Bounds on the spin states of a linear bridge between formally t₂g¹ and t₂g³ ions

The cluster has eight orbitals and eight electrons, with model parameters in eV:
- ion A: orbitals xz, yz and xy at ε = 1, with yz raised by 1; U = 6, J = 1
- ligand L: orbitals x and y at ε = −8; U = 4, J = 0.8
- ion B: orbitals xz, yz and xy at ε = −10, with xz and yz raised by 1; U = 6, J = 1
Each atom has Σ εᵢnᵢ + U Σ nᵢ↑nᵢ↓, plus Kanamori's (U − 5J/2)nᵢnⱼ − 2J Sᵢ·Sⱼ + J(c†ᵢ↑c†ᵢ↓cⱼ↓cⱼ↑ + h.c.) for each pair of its orbitals. The hopping −t Σσ (c†ᵢσ cⱼσ + h.c.) has t = 0.6 for A(xz)–L(x), A(yz)–L(y), B(xz)–L(x) and B(yz)–L(y).

E(S) is this finite model's lowest energy with total spin S, measured from −34 eV, the rounded minimum without hopping. Which spin is lowest, and how much of the Hilbert space does a proof need?

Bounds are rounded outwards (lower ones down, upper ones up, after a tiny safety margin that can shift even round values). Unless stated otherwise, differences and percentages come from the printed numbers.

Write n(s) for an atom with n electrons and spin s. The atomic multiplets used below are
- A: 1(1/2) at 1; 2(1) at 5 and 6; 2(0) at 7 and 8; 3(3/2) at 13; 3(1/2) at 16
- L: 2(1) at −14.4; 2(0) at −12.8; 3(1/2) at −16; 4(0) at −16
- B: 2(1) at −16; 3(3/2) at −19; 3(1/2) at −16; 4(1) at −14

Sort the states of spin S into classes by the multiplet on each atom. If a state's parts have lengths xₖ, then ⟨H⟩ ≥ Σ fₖxₖ² − 2Σ τₖₗxₖxₗ, where fₖ is class k's atomic energy and τₖₗ, for l < k, is the norm of the hopping between two classes. So this comparison matrix's lowest eigenvalue bounds E(S) from below. H also conserves the parity of the electron count in each of {A(xz), L(x), B(xz)}, {A(yz), L(y), B(yz)}, A(xy) and B(xy), so each parity sector can have its own matrix, and E(S) is at least the least of their bounds. Numerically a lowest state lies in (odd, odd, odd, odd) for S = 1 and 2. There the matrix has 144 classes for S = 1 and 80 classes for S = 2, of which the table lists the main ones.

class | A L B | f | τ to earlier rows, S = 1 | τ to earlier rows, S = 2 | x² at the bound, S = 2 | true weight
1 | 1(1/2) 4(0) 3(3/2) | 0 | – | – | 0.913 | 0.920
2 | 1(1/2) 4(0) 3(1/2) | 3 | – | no such state | – | –
3 | 2(1) 3(1/2) 3(3/2) | 4 | 0.735 to 1 | 0.735 to 1 | 0.031 | 0.028
4 | 1(1/2) 3(1/2) 4(1) | 5 | 0.849 to 1, 0.735 to 2 | 0.849 to 1 | 0.025 | 0.025
5 | 2(1) 3(1/2) 3(3/2) | 5 | 0.735 to 1 | 0.735 to 1 | 0.020 | 0.019
6 | 2(0) 3(1/2) 3(3/2) | 6 | 0.424 to 1 | 0.424 to 1 | 0.005 | 0.004
7 | 2(0) 3(1/2) 3(3/2) | 7 | 0.424 to 1 | 0.424 to 1 | 0.003 | 0.003
8 | 2(1) 4(0) 2(1) | 7 | 0.693 to 3 | 0.693 to 3 | 0.0003 | 0.0001
9 | 2(1) 2(1) 4(1) | 10.6 | 0.600 to 3, 0.735 to 4 | 0.600 to 3, 0.600 to 4 | 0.0004 | 0.0002
10 | 2(1) 2(1) 4(1) | 11.6 | 0.735 to 4, 0.600 to 5 | 0.600 to 4, 0.600 to 5 | 0.0002 | 0.0001
11 | 2(1) 2(0) 4(1) | 12.2 | 0.693 to 3, 0.424 to 4 | 0.693 to 3, 0.424 to 4 | 0.0002 | 0.0001
12 | 2(1) 2(0) 4(1) | 13.2 | 0.424 to 4, 0.693 to 5 | 0.424 to 4, 0.693 to 5 | 0.0002 | 0.0001
13 | 3(3/2) 2(1) 3(3/2) | 13.6 | 0.693 to 3, 0.693 to 5 | 0.693 to 3, 0.693 to 5 | 0.0003 | 0.0002
14 | 3(1/2) 2(1) 3(3/2) | 16.6 | 0.490 to 3, 0.490 to 5, 0.735 to 6, 0.735 to 7 | 0.490 to 3, 0.490 to 5, 0.735 to 6, 0.735 to 7 | 0.0002 | 0.00005
the rest | … | … | … | … | 0.001 | 0.0005

With their entries unrounded, the whole matrices' lowest eigenvalues are at least −0.4515 and −0.4403. Next, keep all states below a cut in f. Alone they give an upper bound. Keeping their coupling to the rest, whose own block is replaced by floors from its comparison matrix, gives a lower bound. For S = 2 the cuts keep 2, 3, 29, 90 and 201 of 720 states. The last row is a verified diagonalization, and the others took 58 s in all.

method | E(1) | E(2)
classes by charge alone | ≥ −0.6613 | ≥ −0.5322
classes by multiplet | ≥ −0.5182 | ≥ −0.4936
classes by multiplet and parity | ≥ −0.4515 | ≥ −0.4403
cut at 1 eV | [−0.452, 0.001] | [−0.441, 0.001]
cut at 3 eV | [−0.452, 0.001] | [−0.441, 0.001]
cut at 6 eV | [−0.4514, −0.3590] | [−0.4401, −0.3590]
cut at 10 eV | [−0.4337, −0.4085] | [−0.4332, −0.4092]
cut at 16 eV | [−0.4255, −0.4205] | [−0.4268, −0.4220]
all states | [−0.42456, −0.42455] | [−0.42589, −0.42588]

For S = 2 the multiplet bound in the sector shown misses the last row's upper end by 0.01442 eV, or 3.4% of |E(2)|, which measures the gain from hopping. Making the true state's couplings between classes all negative accounts for 9% of the unrounded slack; that part is interference around loops of classes. The ground state is a quintet, as the same diagonalization puts the spins not shown at or above 1.923 eV, and the triplet is 1.32 to 1.34 meV higher. Given its upper bound, the rows down to the cut at 16 eV already exclude the other spin shown. Comparing the bounds by multiplet and parity with each other would wrongly favour S = 1.

With every hopping scaled, the bound by multiplet and parity and a Lanczos vector give these brackets.

factor | E(1) | E(2) | width/|E(2)|
0.25 | [−0.02771, −0.02759] | [−0.02766, −0.02759] | 0.25%
0.5 | [−0.1113, −0.1094] | [−0.11051, −0.10954] | 0.89%
1.5 | [−1.044, −0.914] | [−0.985, −0.919] | 7.2%
2 | [−1.934, −1.544] | [−1.740, −1.558] | 12%